46 particles with the Coulomb repulsion 1/r in a periodic 2D cell

46 identical classical particles lie in a periodic cell of area 46, which is a √3 : 2 rectangle. They and their images interact by v(r) = 1/r, in a uniform neutralizing background. Enclose e₀, the least value of the energy per particle e.

Bounds, including those on the frustration, are rounded outwards (lower ones down, upper ones up) after allowing for numerical error, which can move even a round value. Gaps come from the printed bounds.

The edges are 6.312, 7.288, and the wave exp(2πik·x) with indices (n₁ n₂) has k² = q/159.349, where q = 4n₁² + 3n₂². Take Ewald's split v = s + w with s = erfc(√π r)/r, and let a hat denote the Fourier transform. Then e = b + ½ Σ s(r) + ½ Σ m ŵ(k). The first sum is over a particle's partners and images, averaged over particles, and the second over k ≠ 0, with m = |Σ exp(2πik·x)|²/2116. The constant is b = [−ŝ(0) − w(0)]/2 = −2. Both sums are nonnegative, so e₀ ≥ −2.0001.

A Bravais lattice fits if its reciprocal basis has integer indices with determinant ±46. The best found are:
basis | q | first three r (partners) | ½ Σ s | ½ Σ m ŵ | e, at most
(4 6) (3 −7) | 172, 183 | 1.039 (2), 1.072 (2), 1.118 (2) | 0.02017 | 0.02017 | −1.95966
(6 2) (1 8) | 156, 196 | 0.989 (2), 1.109 (2), 1.143 (2) | 0.02185 | 0.02185 | −1.95630
(1 7) (6 −4) | 151, 192 | 0.973 (2), 1.098 (2), 1.183 (2) | 0.02306 | 0.02306 | −1.95388
(6 1) (2 8) | 147, 208 | 0.96 (2), 1.143 (2), 1.151 (2) | 0.023803 | 0.023803 | −1.95239
None of 304 numerical descents beats the first.

Following Delsarte and Yudin, move a function g(x) = Σ g_k cos(2πk·x)/46 from the first sum to the second. Both stay nonnegative if g lies below s summed over images and g_k ≥ −ŵ(k), and the bound rises by [g₀ − g(0)]/2. Linear programs find g, and Taylor bounds on boxes prove the inequality. Gaps are relative to the 0.0403 between b and the upper bound. Unused waves have g_k = 0, so their ½ Σ m ŵ is dropped, which is listed for the best trial on the same scale. The relaxed (dual) optimum can give an unused wave an impossible m ≤ −0.002, and the first with k² < 5.5 is named.
q up to | waves | lower bound | gap | dropped | violated | seconds
52 | 50 | −1.9957 | 89% | 50% | m(3 3) = −0.45 | 0.1
103 | 92 | −1.9853 | 64% | 50% | m(0 6) = −0.18 | 0.3
175 | 162 | −1.9805 | 52% | 28% | m(6 5) = −0.0070 | 0.8
351 | 322 | −1.96056 | 2.2% | under 0.1% | m(0 11) = −0.14 | 0.9 (second of two passes)
532 | 488 | −1.96012 | 1.1% | under 0.1% | m(3 13) = −0.038 | 3.1
796 | 728 | −1.96009 | 1.1% | under 0.1% | m(14 3) = −0.027 | 4.5
So −1.96009 ≤ e₀ ≤ −1.95966.

Some waves of the best certificate, with m averaged over those related by symmetry (uncertified; 0 means zero within the solvers' tolerance):
indices | number | q | k | ŵ | ŵ + g_k | m, relaxed | m, trial
(0 1) | 2 | 3 | 0.137 | 5.33 | 5.35 | 0 | 0
(1 0) | 2 | 4 | 0.158 | 4.36 | 4.39 | 0 | 0
(1 1) | 4 | 7 | 0.210 | 2.86 | 2.88 | 0 | 0
(3 6) | 4 | 144 | 0.951 | 0.0181 | 0.0028 | 0 | 0
(6 0) | 2 | 144 | 0.951 | 0.0181 | 0.0025 | 0 | 0
(0 7) | 2 | 147 | 0.960 | 0.0167 | 0.0018 | 0 | 0
(6 1) | 4 | 147 | 0.960 | 0.0167 | 0.0020 | 0 | 0
(5 4) | 4 | 148 | 0.964 | 0.0163 | 0.0020 | 0 | 0
(1 7) | 4 | 151 | 0.973 | 0.0151 | 0.0013 | 0 | 0
(6 2) | 4 | 156 | 0.989 | 0.0133 | 0.00078 | 0 | 0
(2 7) | 4 | 163 | 1.011 | 0.0111 | 6.9×10⁻⁵ | 0 | 0
(6 3) | 4 | 171 | 1.036 | 0.00909 | 0 | 0.20 | 0
(4 6) | 4 | 172 | 1.039 | 0.00886 | 0 | 0.12 | 0.50
(5 5) | 4 | 175 | 1.048 | 0.00822 | 0 | 0.20 | 0
(3 7) | 4 | 183 | 1.072 | 0.00674 | 0 | 0.25 | 0.50
(0 8) | 2 | 192 | 1.098 | 0.00540 | 0 | 0.34 | 0
(6 4) | 4 | 192 | 1.098 | 0.00540 | 0 | 0.22 | 0
(1 8) | 4 | 196 | 1.109 | 0.00490 | 0 | 0.13 | 0
(7 0) | 2 | 196 | 1.109 | 0.00490 | 0 | 0.12 | 0
(7 1) | 4 | 199 | 1.118 | 0.00456 | 0 | 0.15 | 0.50
Over all waves, and from unrounded values, the trial's ½ Σ (ŵ + g_k) m is under 1% of the gap, and its pairs' s − g is the rest.

The infinite triangular crystal has e = −1.960516. This cell provably frustrates it, by between 0.00042 and 0.00086 per particle.